A two-dimensional donor in a disc with a magnetic field: Temple and Lehmann bounds

In effective atomic units, H = ½(−i∇ + A)² − 1/r acts in the 2D continuum region r < 12, with ψ = 0 at r = 12. The vector potential A_φ = 0.025r describes a uniform field B = 0.05. States go as e^(imφ). Enclose E, the second level with m = −2. Levels are counted within that sector.

Bounds, including intermediate ones, are rounded outwards (lower ones down, upper ones up). Gaps and percentages come from the printed numbers.

If E < ρ ≤ E₃, the third level, then (H − E)(H − ρ) ≥ 0. That gives Temple's E ≥ ⟨H⟩ − variance/(ρ − ⟨H⟩) whenever ⟨H⟩ < ρ. Here ½(m/r + A_φ)² = 2/r² − 0.05 + 0.0003125r². The terms −0.05 + 0.0003125r² are at least −0.05. Removing the wall at r = 12 lowers every level, to the Coulomb level n = 2 + 5/2 = 9/2, so E₃ ≥ −1²/(2·4.5²) − 0.05 ≥ −0.07470. A share 0.41 of the kinetic energy holds −1/r above its level n = 5/2, −0.08/0.41. The other 0.59 sees the empty cavity, whose third level exceeds 0.4688, so E₃ ≥ 0.59·0.4688 − 0.08/0.41 − 0.05 ≥ 0.03147. The tangent 1/r ≤ (3/2)/r² + 1/6 turns the empty cavity's Bessel order 2 into 1. That function's third positive zero exceeds 10.173, so E₃ ≥ 10.173²/288 − 1/6 − 0.05 ≥ 0.1426. Rounding down, take ρ = 0.14.

Put r = 12x and write the radial function as r² f(x). On 0 < x < 1,
  Hf = [−25x f″ − 125f′ − (600 + 360x − 324x³)f]/(7200x).
The measure is x⁵ dx, and f needs f(1) = 0. The first four basis functions are
  f₁ = 1 − x,  Hf₁ = −(19/288)/x + 1/30 + (1/20)x + (9/200)x² − (9/200)x³
  f₂ = x − x²,  Hf₂ = −(5/288)/x − 1/24 + (1/30)x + (1/20)x² + (9/200)x³ − (9/200)x⁴
  f₃ = x² − x³,  Hf₃ = −1/24 − (1/96)x + (1/30)x² + (1/20)x³ + (9/200)x⁴ − (9/200)x⁵
  f₄ = x³ − x⁴,  Hf₄ = −(7/96)x + (1/36)x² + (1/30)x³ + (1/20)x⁴ + (9/200)x⁵ − (9/200)x⁶
i, j | ⟨fᵢ, fⱼ⟩ | ⟨fᵢ, Hfⱼ⟩ | ⟨Hfᵢ, Hfⱼ⟩
1, 1 | 1/168 | −293/756000 | ≈7.15005837e-5
1, 2 | 1/252 | −3163/16632000 | ≈5.73985573e-5
2, 2 | 1/360 | −7/99000 | 151079/2767564800
1, 3 | 1/360 | −6079/66528000 | ≈5.22571082e-5
2, 3 | 1/495 | −131/11531520 | ≈5.60976427e-5
3, 3 | 1/660 | 103/3603600 | ≈6.18537775e-5
1, 4 | 1/495 | −577/14826240 | 341687/6739200000
2, 4 | 1/660 | 9827/518918400 | ≈5.88283701e-5
3, 4 | 1/858 | 10453/216216000 | ≈6.75761704e-5
4, 4 | 1/1092 | 27133/432432000 | ≈7.56105525e-5

The 2×2 secular equation ε² − 0.0150909ε − 0.0111298 ≈ 0 has roots −0.098221 and 0.11332 (rounded up), so E ≤ 0.11332. Lehmann's vector, which maximizes the Temple bound, is near
  f = 2f₁ − f₂ = 2 − 3x + x²,
  Hf = −(11/96)/x + 13/120 + (1/15)x + (1/25)x² − (27/200)x³ + (9/200)x⁴,
with ⟨H⟩ = −3577/44550 ≈ −0.0803 and variance 0.003913. Subtracting 0.003913/0.2203 ≈ 0.0178 gives E ≥ −0.0981.
The 3×3 secular equation ε³ − 0.345852ε² − 0.0358223ε + 0.00135841 ≈ 0 has roots −0.10709, 0.029991 and 0.42296 (rounded up), so E ≤ 0.029991. Lehmann's vector is near
  f = 7f₁ − 19f₂ + 11f₃ = 7 − 26x + 30x² − 11x³,
  Hf = −(19/144)/x + 17/30 − (191/480)x − (161/600)x² − (31/50)x³ + (27/20)x⁴ − (99/200)x⁵,
with ⟨H⟩ = 44537/1201200 ≈ 0.0371 and variance 0.003176. Subtracting 0.003176/0.1029 ≈ 0.0309 gives E ≥ 0.0062.
The 4×4 secular equation ε⁴ − 1.052567ε³ + 0.1075390ε² + 0.02079362ε − 4.928612e-4 ≈ 0 has roots −0.10849, 0.021764, 0.22939 and 0.90993 (rounded up), so E ≤ 0.021764. Lehmann's vector is near
  f = 18f₁ − 66f₂ + 73f₃ − 26f₄ = 18 − 84x + 139x² − 99x³ + 26x⁴,
  Hf = −(1/24)/x + 37/120 − (79/480)x − (701/900)x² − (299/300)x³ + (991/200)x⁴ − (891/200)x⁵ + (117/100)x⁶,
with ⟨H⟩ = 13649/620100 ≈ 0.0220110 and variance 1.3818e-4. Subtracting 1.3818e-4/0.11799 ≈ 0.0011711 gives E ≥ 0.02083.

More polynomials close the gap, which is given relative to Δ = E₃ − E ≈ 0.200:
functions | Ritz upper | Temple with Ritz's vector | Lehmann lower | gap/Δ | seconds
2 | 0.12 | −2.13 | −0.10 | 1.1 | 0.002
3 | 0.030 | −0.051 | 0.007 | 0.12 | 0.003
4 | 0.02177 | 0.01846 | 0.02095 | 0.0041 | 0.006
5 | 0.021644 | 0.021495 | 0.021569 | 3.8e-4 | 0.008
7 | 0.021636138 | 0.021636083 | 0.021636094 | 2.2e-7 | 0.01
9 | 0.021636135474 | 0.021636135205 | 0.021636135399 | 3.8e-10 | 0.01

The lower bound that each floor gives, with four functions (the last is min Hψ/ψ for a polynomial with two nodes):
floor | ρ | Lehmann
free atom | −0.0747 | no bound
shared kinetic energy | 0.03147 | 0.009046
inverse-square tangent | 0.1426 | 0.020977
local energy | 0.221 | 0.021600
At ρ = 0.14, raising the lower bound from 0.02095 to 0.021636135399 closes 84% of the 4-function gap.

Local-energy bounds on the lowest level at five values of m:
m | lower | upper
1 | −0.19376 | −0.19375
0 | −1.99989 | −1.99988
−1 | −0.24376 | −0.24375
−2 | −0.10862 | −0.10861
−3 | −0.05341 | −0.05340
So E lies above the lowest levels of m = 1, 0, −1, −2 and −3.